The hyperfine ground state of a quantum dot with 48 nuclei

A spin 1/2, S₁, has H = Σ A S₁·I (model values, MHz) with 12 × ²⁷Al (I = 5/2, A = 12), 12 × ⁷¹Ga (I = 3/2, A = 10) and 24 × ⁷¹Ga (I = 3/2, A = 6). Bound the lowest energy E₀.

Bounds are rounded outwards (lower ones down, upper ones up), term by term in the sums for δ. Errors come from the printed bounds.

E₀ is at least the sum of the minima of H's parts, and for spins a ≤ b a dot product lies between −a(b+1) and ab. Nucleus by nucleus, E₀ ≥ −12×12×(1/2)×(5/2 + 1) − 12×10×(1/2)×(3/2 + 1) − 24×6×(1/2)×(3/2 + 1) = −582.

Call the groups' total spins S₂ to S₄. A star of bonds has no sign problem, so by Perron–Frobenius the ground state has each at its largest size, K = 12×5/2 = 30 for S₂, 12×3/2 = 18 for S₃ and 24×3/2 = 36 for S₄. Lieb–Mattis gives its total spin, S = |30 + 18 + 36 − 1/2| = 167/2. The collinear state gives E₀ ≤ −(1/2)×(12×30 + 10×18 + 6×36) = −378, and group by group E₀ ≥ −12×(1/2)×(30 + 1) − 10×(1/2)×(18 + 1) − 6×(1/2)×(36 + 1) = −392.

Slice the couplings into nested layers, each with one coupling to a sum of spins S(…):
  2 S₁·S₂ ≥ −2×(1/2)×(30 + 1) = −31
  4 S₁·S(2,3) ≥ −4×(1/2)×(48 + 1) = −98
  6 S₁·S(2,3,4) ≥ −6×(1/2)×(84 + 1) = −255
So E₀ ≥ −384.

For spin 1/2 and A > 0 the ground state has every group up and the central spin down, mixed with single flip-flops. Its energy is −ΣAK/2 − δ, where the secular equation reads δ = Σ A²K/(2ΣAK + 2δ − A). Here 2ΣAK = 1512 and A²K = 12²×30 = 4320, 10²×18 = 1800, 6²×36 = 1296. The right side falls with δ, so upper and lower bounds alternate, starting from half the largest A:
  δ ≤ 6 gives δ ≥ 4320/1512 + 1800/1514 + 1296/1518 ≥ 2.857 + 1.188 + 0.853 = 4.898
  δ ≥ 4.898 gives δ ≤ 4320/1509.796 + 1800/1511.796 + 1296/1515.796 ≤ 2.862 + 1.191 + 0.855 = 4.908
So E₀ ≥ −(1512/4 + 4.908) = −382.908, and E₀ ≤ −382.898.

From above, couple spins of sizes a and b to c (a ⊗ b → c), step by step. In a coupled state Sᵢ acts as gᵢS(X) (projection theorem), with g = 1 at first. Joining X to Y adds the energy G times the product S(X)·S(Y), where G = Σ A gᵢgⱼ over the bonds between them:
  Align S(2,3,4) to 84: g = 3/14 for spin 18, 5/14 for spin 30 and 3/7 for spin 36.
  S₁ with S(2,3,4), 1/2 ⊗ 84 → 167/2: product (7055.75 − 0.75 − 7140)/2 = −42.5, G = 12×(5/14) + 10×(3/14) + 6×(3/7) = 9, energy −382.5.
So E₀ ≤ −382.5, with S = 167/2.

Diagonalizing 4 states certifies −382.9069 ≤ E₀ ≤ −382.9068 MHz. Measured from the upper end, and relative to the 4.9068 that it gains below the collinear state, the errors are 4057% for nuclei, 185% for groups, 22% for layers, 0.024% for δ's lower bound on E₀ and 8.3% for the coupled state. At total Sᶻ = 167/2, ⟨Sᶻ⟩ ≈ −0.494 for S₁, 29.996 for S₂, 17.998 for S₃ and 35.999 for S₄, which add up to it apart from rounding.